The order of levels in a linear-plus-quadratic potential in three dimensions

(a) A particle in three dimensions has H = −∇² + V with V = 2r² + 4r (ħ²/2m = 1). Let E(n, ℓ) be the level with n radial nodes and angular momentum ℓ ≥ 0. Place E(1, 0) among the nodeless levels E(0, ℓ).
(b) Place E(1, 2) among the nodeless levels E(0, ℓ). The rest is as in (a).

Bounds are rounded outwards (lower ones down, upper ones up). Percentages come from the rounded numbers as printed.

(a) Sector ℓ = 0. Here ∇²ψ = ψ″ + 2ψ′/r, with weight r². Let ξ = P exp(−∫W dr) have one node. States that vanish at ξ's node form a subspace of codimension one, on which Barta's argument works on each side, so E(1, 0) ≥ inf U with U = Hξ/ξ = V + div W − W² + (2WP′ − ∇²P)/P and div W = W′ + 2W/r. W is chosen to cancel the pole, and primes mean d/dr. Take P = r − 5/6 and W = 4r/3 + 4/45. Then
  2WP′ − ∇²P = 8r/3 + 8/45 − 2/r = (8/3 + 12/(5r))(r − 5/6)
  V + div W − W² = 2r²/9 + 508r/135 + 8084/2025 + 8/(45r)
  U = 2r²/9 + 508r/135 + 13484/2025 + 116/(45r)
  r(U − 26246/2025) = 2r³/9 + 508r²/135 − 1418r/225 + 116/45 = (r − 4/5)²(2r/9 + 145/36) + 49r²/540 ≥ 0
so E(1, 0) ≥ 26246/2025 > 12.96.

Take φ = r e^(−3r) and the orthogonal χ = (r − 5/6)φ. Matrix elements are taken as (g, Hh) = ∫(g′h′ + Vgh). Averaging over the normalized φ², ⟨rⁿ⁺¹⟩/⟨rⁿ⟩ = (n + 5)/6, so ⟨1/r²⟩ = 3, ⟨1/r⟩ = 3/2, ⟨r⟩ = 5/6, ⟨r²⟩ = 5/6, ⟨r³⟩ = 35/36 and ⟨r⁴⟩ = 35/27. Then
  (φ, Hφ) = ⟨2r² + 4r + 9 − 6/r + 1/r²⟩ = 5/3 + 10/3 + 9 − 9 + 3 = 8
  (φ, Hχ) = ⟨2r³ + 7r²/3 + 17r/3 − 33/2 + 7/r − 5/(6r²)⟩ = 35/18 + 35/18 + 85/18 − 33/2 + 21/2 − 5/2 = 1/9
  (χ, Hχ) = ⟨2r⁴ + 2r³/3 + 67r²/18 − 218r/9 + 101/4 − 15/(2r) + 25/(36r²)⟩ = 70/27 + 35/54 + 335/108 − 545/27 + 101/4 − 45/4 + 25/12 = 121/54
  ‖χ‖² = ⟨r² − 5r/3 + 25/36⟩ = 5/6 − 25/18 + 25/36 = 5/36
The Ritz values solve (E − 8)(E − 242/15) = 4/45, so E(0, 0) ≤ 181/15 − √((61/15)² + 4/45) < 7.99 and E(1, 0) ≤ 181/15 + √((61/15)² + 4/45) < 16.15.

Sector ℓ = 1, where ψ = rf(r) times a harmonic and the weight is r⁴. The state f = e^(−a²r²/2) has ⟨rⁿ⁺²⟩/⟨rⁿ⟩ = (n + 5)/(2a²) and ⟨r⟩ = 8/(3√π·a), and kinetic energy 5a²/2. So ⟨H⟩ = 5a²/2 + 5/a² + 32/(3√π·a), which has a minimum near a = 1.38, and a = 3/2 gives E(0, 1) ≤ 45/8 + 20/9 + 64/(9√π) < 11.86.

Sector ℓ = 3, where ψ = r³f(r) times a harmonic and the weight is r⁸. Here H ≥ inf U with U = V + div W − W² and div W = W′ + 8W/r. For W = 3,
  div W = 24/r and W² = 9
  U = 2r² + 4r − 9 + 24/r
  r(U − 87/5) = 2r³ + 4r² − 132r/5 + 24 = 2r(r − 5/3)² + (32/3)(r − 3/2)² + 2r/45 ≥ 0
so E(0, 3) ≥ 87/5 = 17.4.

So E(0, 1) < E(1, 0) < E(0, 3), with 12.96 ≤ E(1, 0) ≤ 16.15, a width of 42% of its numerical height above E(0, 0). These bounds don't place E(0, 2). Numerically (uncertified), E(1, 0) ≈ 15.244, E(0, 0) ≈ 7.684, E(0, 1) ≈ 11.742, E(0, 2) ≈ 15.564 and E(0, 3) ≈ 19.248.

(b) Sector ℓ = 2. Writing ψ = r²Yf(r), with Y a spherical harmonic, makes f a radial function in 7 dimensions, with ∇²f = f″ + 6f′/r and weight r⁶. States that vanish at ξ's node form a subspace of codimension one, on which Barta's argument works on each side, so E(1, 2) ≥ inf U with U = Hξ/ξ = V + div W − W² + (2WP′ − ∇²P)/P and div W = W′ + 6W/r. Take P = r − 4/3 and W = 4r/3 + 17/36. Then
  2WP′ − ∇²P = 8r/3 + 17/18 − 6/r = (8/3 + 9/(2r))(r − 4/3)
  V + div W − W² = 2r²/9 + 74r/27 + 11807/1296 + 17/(6r)
  U = 2r²/9 + 74r/27 + 15263/1296 + 22/(3r)
  r(U − 531/25) = 2r³/9 + 74r²/27 − 306601r/32400 + 22/3 = (r − 17/12)²(2r/9 + 64/27) + (r − 8/5)² + 229r/32400 + 98/6075 ≥ 0
so E(1, 2) ≥ 531/25 = 21.24.

Take φ = r^(7/2) e^(−5r) and the orthogonal χ = (r − 7/5)φ. Averaging over the normalized φ², ⟨rⁿ⁺¹⟩/⟨rⁿ⟩ = (n + 14)/10, so ⟨1/r²⟩ = 25/39, ⟨1/r⟩ = 10/13, ⟨r⟩ = 7/5, ⟨r²⟩ = 21/10, ⟨r³⟩ = 84/25 and ⟨r⁴⟩ = 714/125. Then
  (φ, Hφ) = ⟨2r² + 4r + 25 − 35/r + 49/(4r²)⟩ = 21/5 + 28/5 + 25 − 350/13 + 1225/156 = 12269/780
  (φ, Hχ) = ⟨2r³ + 6r²/5 + 97r/5 − 75 + 259/(4r) − 343/(20r²)⟩ = 168/25 + 63/25 + 679/25 − 75 + 1295/26 − 1715/156 = 167/780
  (χ, Hχ) = ⟨2r⁴ − 8r³/5 + 443r²/25 − 2679r/25 + 725/4 − 1127/(10r) + 2401/(100r²)⟩ = 1428/125 − 672/125 + 9303/250 − 18753/125 + 725/4 − 1127/13 + 2401/156 = 31051/9750
  ‖χ‖² = ⟨r² − 14r/5 + 49/25⟩ = 21/10 − 98/25 + 49/25 = 7/50
The Ritz values solve (E − 12269/780)(E − 31051/1365) = 27889/85176, so E(0, 2) ≤ 70029/3640 − √((38321/10920)² + 27889/85176) < 15.69 and E(1, 2) ≤ 70029/3640 + √((38321/10920)² + 27889/85176) < 22.80.

Sector ℓ = 3, where ψ = r³f(r) times a harmonic and the weight is r⁸. The state f = e^(−a²r²/2) has ⟨rⁿ⁺²⟩/⟨rⁿ⟩ = (n + 9)/(2a²) and ⟨r⟩ = 128/(35√π·a), and kinetic energy 9a²/2. So ⟨H⟩ = 9a²/2 + 9/a² + 512/(35√π·a), which has a minimum near a = 1.34, and a = 4/3 gives E(0, 3) ≤ 8 + 81/16 + 384/(35√π) < 19.26.

Sector ℓ = 5, where ψ = r⁵f(r) times a harmonic and the weight is r¹². Here H ≥ inf U with U = V + div W − W² and div W = W′ + 12W/r. For W = 3,
  div W = 36/r and W² = 9
  U = 2r² + 4r − 9 + 36/r
  r(U − 197/8) = 2r³ + 4r² − 269r/8 + 36 = 2r(r − 7/4)² + 11(r − 159/88)² + 63/704 ≥ 0
so E(0, 5) ≥ 197/8 > 24.62.

So E(0, 3) < E(1, 2) < E(0, 5), with 21.24 ≤ E(1, 2) ≤ 22.80, a width of 22% of its numerical height above E(0, 2). These bounds don't place E(0, 4). Numerically (uncertified), E(1, 2) ≈ 22.539, E(0, 2) ≈ 15.564, E(0, 3) ≈ 19.248, E(0, 4) ≈ 22.839 and E(0, 5) ≈ 26.362.